Particular solutions in a convex pentagon

The vertices are A(0, 0), B(5, 0), C(4, 5), D(2, 5) and E(0, 3), anticlockwise. Enclose the lowest eigenvalues of the continuum −∇² with hard walls.

Bounds are rounded outwards (lower ones down, upper ones up), and the relative error ε is rounded up.

In polar coordinates about a corner, with θ = 0 on the next side and continuous across the polygon, write [ν] = J_ν(0.984r) sin νθ. If ν is a multiple of 180°/angle, this vanishes on both adjacent sides. The sum u of the terms below solves −∇²u = 0.984²u exactly, and is fitted to be small on the walls. Every fit starts from an accurate finite-element estimate of the level.

corner | angle | terms | r, θ at (2.5, 2) | value there
A | 90° | −1.26[2] + 1.17[4] | 3.202, 38.7° | −0.520
B | 78.69° | −1.36[2.287] + 0.9[4.575] | 3.202, 40.0° | −0.632
C | 101.31° | 1.47[1.777] − 1.07[3.553] + 4.17[5.330] | 3.354, 63.4° | 0.752
D | 135° | 1.24[4/3] + 1.57[8/3] + 2.04[4] + 4.87[16/3] | 3.041, 54.5° | 0.579
E | 135° | 1.49[4/3] + 0.51[8/3] − 0.67[4] − 1.48[16/3] | 2.693, 68.2° | 0.820

side | u at its midpoint, corner by corner | proved bound on its size along the side
AB | 0.8104 − 1.2255 + 0.4241 = 0.0090 | 0.011
BC | 0.3882 − 0.0372 − 0.3487 = 0.0023 | 0.0079
CD | −0.1690 + 0.2002 − 0.0293 = 0.0019 | 0.0043
DE | −0.4887 + 0.1758 + 0.3119 = −0.0010 | 0.0043
EA | −0.3966 − 1.0574 + 1.4541 = 0.0001 | 0.0099

On the disc of radius 2 about (2.5, 2), the angular mean of u is 0.999 J₀(0.984r), whose square integrates to 0.999²π×2²(J₀² + J₁²), with J₀ = 0.242 and J₁ = 0.579 at the rim. So ‖u‖ ≥ 2.22. Then ε = (wall maximum)√area/‖u‖ ≤ 0.011√20.5/2.22 ≤ 0.023, and Moler–Payne puts a level between 0.984²/(1 ± ε), in [0.946, 0.992]. It is λ₁, since finite elements prove λ₂ ≥ 2.25. Longer sums, with the wavenumber refitted, give:

terms | relative error ε | lower | upper | time
16 | 0.015 | 0.954 | 0.984 | 0.1 s
24 | 0.00045 | 0.96925 | 0.97013 | 0.2 s
32 | 1.3×10⁻⁵ | 0.969675 | 0.969702 | 0.2 s
40 | 8.6×10⁻⁷ | 0.9696876 | 0.9696894 | 0.2 s

With one corner left out and all 32 terms placed at the others, ε is 0.017 without E (ν = 4/3), 0.013 without D (ν = 4/3), 0.0016 without C (ν = 1.777), 0.00060 without B (ν = 2.287) and 0.00011 without A (ν = 2).

Higher levels are enclosed in the same way, and numbered by finite-element bounds on their neighbours.

level | the one before ≤ | the next ≥ | ε, 40 terms | enclosure
2 | 0.970 | 2.47 | 1.4×10⁻⁶ | 2.2779354 to 2.2779418
3 | 2.28 | 3.95 | 2.4×10⁻⁶ | 2.496970 to 2.496983
4 | 2.50 | 4.39 | 6.7×10⁻⁵ | 4.01410 to 4.01465